Ground-state conditions on ⟨X⟩ for the transverse-field Ising antiferromagnet on the checkerboard lattice, J = (1, 1), h = 5

Spins 1/2 with Pauli matrices X, Y, Z sit on the infinite checkerboard lattice (a square lattice with both diagonals in every other square). Its 2D cell has two sites (A1, A2), and A2(1,0) is A2 shifted by (1,0) cells. Each cell's six bonds form two symmetry classes:
class 1, J₁ = 1: A1–A2, A1–A2(1,0), A1–A2(0,1), A1–A2(1,1) (making a connected net)
class 2, J₂ = 1: A1–A1(0,1), A2–A2(1,0) (making chains)
H = Σ J ZᵢZⱼ − h Σ Xᵢ counts each bond once, with h = 5. Bound x, the mean of ⟨X⟩ over the sites, from both sides, for every periodic state that has the least energy per site, e.

Bounds and ranges are rounded outwards (lower ends down, upper ends up). Widths and percentages come from the printed numbers.

Let z₁, z₂ be the means of ⟨ZZ⟩ over each class and x that of ⟨X⟩ over the sites. Then e = 2z₁ + z₂ − 5x. A ground state is stationary, ⟨[H, O]⟩ = 0 for any local O. It is also stable, ⟨P†[H, P]⟩ ≥ 0, as no local operator P can lower its energy (Bratteli–Kishimoto–Robinson). Both conditions are linear in the state, so they survive averaging over symmetries.

Call A1 site 0 and its neighbours A2, A2(1,0), A2(0,1), A2(1,1), A1(0,1), A1(0,−1) sites 1 to 6. Then
  [H, Z₀]/2i = 5Y₀
  [H, Y₀]/2i = −5Z₀ − X₀Z₁ − X₀Z₂ − X₀Z₃ − X₀Z₄ − X₀Z₅ − X₀Z₆
For P = aZ₀ + ibY₀, stability reads a²(5x) + 2ab(5) + b²(5x − 4z₁ − 2z₂) ≥ 0 for all real a and b. So x > 0 and, since |⟨ZZ⟩| ≤ 1, the determinant gives 5x² + 6x ≥ 5. That alone proves x ≥ 0.566.
Stationarity of Y₀Z₁, with equivalent strings merged, is
  −x + 5⟨Y₀Y₁⟩ − 5z₁ − ⟨X₀Z₁Z₂⟩ − ⟨X₀Z₁Z₃⟩ − ⟨X₀Z₁Z₄⟩ − ⟨X₀Z₁Z₅⟩ − ⟨X₀Z₁Z₆⟩ = 0.

Any state bounds e from above. These repeat a unit along the given cell vectors, perhaps with commuting or disjoint gates on top, so that interval arithmetic can evaluate them on the infinite lattice.
optimized unit | repeated by | e ≤
two unentangled spins | (1,0) (0,1) | −5 + 10⁻⁶
two spins with 6 commuting gates exp(−iθSᶻSᶻ), one a bond, in local axes | (1,0) (0,1) | −5.1228
one 16-site cluster | (2,−2) (1,3) | −5.0910
one 16-site cluster joined by three 4-site gates | (2,−2) (1,3) | −5.1245

The matrix ⟨P†Q⟩ over any list of operators is positive semidefinite in every state. A ground state averaged over symmetries keeps its energy, so entries can be equated under translations and 8 point operations, and many vanish or coincide by spin symmetries and time reversal. Optimizing over the remaining entries, or moments, is a semidefinite program, whose dual certificate is verified in interval arithmetic. The list is centred on A1, with 1 included, and reach is the sum of an operator's sites' distances from the centre, in bonds. This positivity uses X, Y, Z to reach 2 (69); H's own bond strings to reach 2 (12); other Pauli strings on bonds to reach 2 (96); products of spins two steps apart to reach 2 (225). Stability uses X, Y, Z to reach 1 (21); bond strings to reach 1 (54). The equations come from those short products O of two listed operators whose commutator needs no new moment. Each row minimizes and maximizes x, and also e where no trial energy is assumed.
row | constraints | moments | equations | x | width, of the possible 2 | e | seconds for x
1 | positivity, and e at most the unentangled state's | 1440 | 0 | 0.914 to 1.000 | 4.3% | ≥ −5.1262 | 6
2 | positivity, and e at most the best trial state's | 1440 | 0 | 0.973 to 0.984 | 0.55% | ≥ −5.1262 | 6
3 | positivity and stationarity, with no trial state | 1440 | 37 | −0.953 to 0.980 | 97% | −5.1261 to 5.2186 | 4
4 | row 3, and stability for P on one site | 1440 | 37 | 0.949 to 0.980 | 1.6% | −5.1261 to −5.0036 | 5
5 | row 3, and stability for sums of one-site operators | 1440 | 37 | 0.976 to 0.980 | 0.20% | −5.1261 to −5.1165 | 5
6 | row 5, with bond strings in those sums | 1440 | 37 | 0.978 to 0.980 | 0.10% | −5.1261 to −5.1252 | 6
7 | row 6 without stationarity | 1440 | 0 | 0.978 to 0.980 | 0.10% | −5.1262 to −5.1251 | 8
8 | row 6, and e at most the best trial state's | 1440 | 37 | 0.978 to 0.980 | 0.10% | ≥ −5.1261 | 9
9 | row 8 with longer lists | 3536 | 128 | 0.978 to 0.979 | 0.050% | ≥ −5.1260 | 51

A row inherits any bound of a row whose constraints it includes, where that is tighter than its own solve gave. Row 9 takes X, Y, Z to reach 3 (141); H's own bond strings to reach 4 (52); other Pauli strings on bonds to reach 3 (240) for positivity and X, Y, Z to reach 2 (69) for stability. The trial energy alone (row 2) leaves a window of 0.011, stability and stationarity alone (row 6) leave 0.002, and together (row 8) they leave 0.002. With no wavefunction at all, the conditions prove e ≤ −5.1252, which beats every trial state here.

The rows' certificates aren't printed. Row 9 gives the best lower bound on e, and row 6 the best upper one. So −5.1260 ≤ e ≤ −5.1252. Diagonalizing 16 sites with periods (2,2) (2,−2) gives an uncertified −5.1271, which the lower bound rules out for the infinite lattice.
The result is 0.978 ≤ x ≤ 0.979, from row 9. The unentangled state has 1.000, which is ruled out, and the best trial state has 0.979. Row 8 also bounds other symmetry-averaged means:
mean | proved range
z₁ | −0.079 to −0.077
z₂ | −0.078 to −0.075
ZZ on A1–A1(1,0) (2 steps apart) | 0.015 to 0.019
ZZ on A1–A1(1,1) (2 steps apart) | 0.003 to 0.009
ZZ on A1–A1(2,0) (3 steps apart) | −0.010 to 0.007
ZZ on A1–A2(−1,−1) (3 steps apart) | −0.020 to 0.016

At other fields, row 6 needs no trial state to give:
h | x | e | width of e's range, relative to its lower end
2 | 0.900 to 0.918 | −2.2576 to −2.2419 | 0.70%
3 | 0.949 to 0.953 | −3.1909 to −3.1865 | 0.14%
4 | 0.968 to 0.970 | −4.1519 to −4.1501 | 0.043%
6 | 0.984 to 0.985 | −6.1079 to −6.1073 | 0.0098%
7 | 0.988 to 0.989 | −7.0943 to −7.0939 | 0.0056%
9 | 0.992 to 0.993 | −9.0754 to −9.0750 | 0.0044%